Temple and Schur bounds for Cr₃Ni as a cubane

Sites 1, 2, 4 are Cr³⁺ (s = 3/2); site 3 is Ni²⁺ (s = 1). H = Σ J Sᵢ·Sⱼ over 6 bonds (model values, cm⁻¹):
J = 16 on 2–4
J = 12 on 1–2
J = 8 on 1–4
J = −5 on 2–3
J = −4 on 1–3, 3–4
Bound E(S), the lowest energy of total spin S, and find the ground state's spin.

Bounds are rounded outwards (lower ones down, upper ones up), and the terms of Schur's sum are rounded up. Errors and differences come from the printed numbers.

With S(…) summing spins, H is H₀ = 8 S₁·S₄ + 12 S(1,4)·S₂ − 4 S(1,2,4)·S₃ plus V = −S₂·S₃ + 4 S₂·S₄. If S(1,4) and S(1,2,4) have spins a and b, H₀ has Kambe's levels ε = −2 a(a+1) + 8 b(b+1) − 2 S(S+1) − 48.5. Piece by piece,
  −S₂·S₃ ≥ −(3/2)×1 = −1.5
  4 S₂·S₄ ≥ −4×(3/2)×(3/2 + 1) = −15
So V ≥ −1.5 − 15 = −16.5.

By Weyl, a sector's nth level is at least its nth ε − 16.5; ρ is this bound for n = 2. Its first Kambe state has ⟨H⟩ = η ≥ E, where each bond of V adds J × projection factors × the dot product of the groups it joins. V's squared elements w to other states follow from 6j symbols, and only nonzero ones are listed. Temple gives E ≥ η − Σw/(ρ − η) if η < ρ. The Schur complement gives E ≥ L if L < ρ and Σ w/(ε − 16.5 − L) ≤ η − L.

S = 5/2, 9 multiplets: (a, b) = (3, 3/2) at ε = −60, (2, 3/2) at −48, (1, 3/2) at −40, (0, 3/2) at −36, …
  η = −60 − 1×(−3/5)×(3/2) + 4×(1/2)×(−6) = −71.1, and ρ = −64.5.
  To (2, 3/2) at −48: w = 4²×63/80 = 12.6
  To (3, 5/2) at −20: w = 56/25 = 2.24
  Temple: E ≥ −71.1 − 14.84/6.6 ≥ −73.349.
  Schur: L = −72.699 works, as 12.6/8.199 + 2.24/36.199 ≤ 1.5368 + 0.0619 = 1.5987 ≤ 1.599.

S = 3/2, 9 multiplets: (a, b) = (2, 1/2) at ε = −62, (1, 1/2) at −54, (3, 3/2) at −50, (2, 3/2) at −38, …
  η = −62 − 1×(−1)×(1/2) + 4×(1/2)×(−9/2) = −70.5, and ρ = −70.5.
  To (1, 1/2) at −54: w = 4²×3/4 = 12
  To (2, 3/2) at −38: w = 5/2 = 2.5
  Temple fails, as η ≥ ρ.
  Schur: L = −74.029 works, as 12/3.529 + 2.5/19.529 ≤ 3.4004 + 0.1281 = 3.5285 ≤ 3.529.

S = 1/2, 6 multiplets: (a, b) = (2, 1/2) at ε = −56, (1, 1/2) at −48, (3, 3/2) at −44, (2, 3/2) at −32, …
  η = −56 − 1×(−1)×(−1) + 4×(1/2)×(−9/2) = −66, and ρ = −64.5.
  To (1, 1/2) at −48: w = 4²×3/4 = 12
  To (2, 3/2) at −32: w = 1
  Temple: E ≥ −66 − 13/1.5 ≥ −74.667, worse than Weyl's −72.5.
  Schur: L = −68.825 works, as 12/4.325 + 1/20.325 ≤ 2.7746 + 0.0493 = 2.8239 ≤ 2.825.

Diagonalization certifies −71.93179 ≤ E(5/2) ≤ −71.93178. Errors from that upper end, relative to η − E ≈ −71.1 + 71.93178 = 0.83178, with Schur and Ritz keeping the lowest Kambe states exactly:
  Weyl: ≥ −76.5 (549%)
  Temple: ≥ −73.349 (170%)
  1 state: ≥ −72.699 (92%), ≤ −71.1 (100%)
  2 states: ≥ −71.994 (7.5%), ≤ −71.819 (14%)
  3 states: ≥ −71.948 (2.0%), ≤ −71.875 (6.8%)
  5 states: ≥ −71.9329 (0.13%), ≤ −71.9282 (0.43%)
  8 states: ≥ −71.93179 (<0.01%), ≤ −71.93178 (<0.01%)
Second-order perturbation theory, −71.1 − 12.6/12 − 2.24/40 ≈ −72.206, is too low by 33% of η − E.

For other spins Weyl gives E(7/2) ≥ −50.5 from (3, 5/2), E(9/2) ≥ −12.5 from (3, 7/2), E(11/2) ≥ 37.5 from (3, 9/2). That leaves S = 3/2 and 5/2 open. With every sector diagonalized, E(5/2) ≤ −71.93178 and any other spin has E ≥ −71.6261, so 5/2 is lowest, by at least 0.30568 cm⁻¹.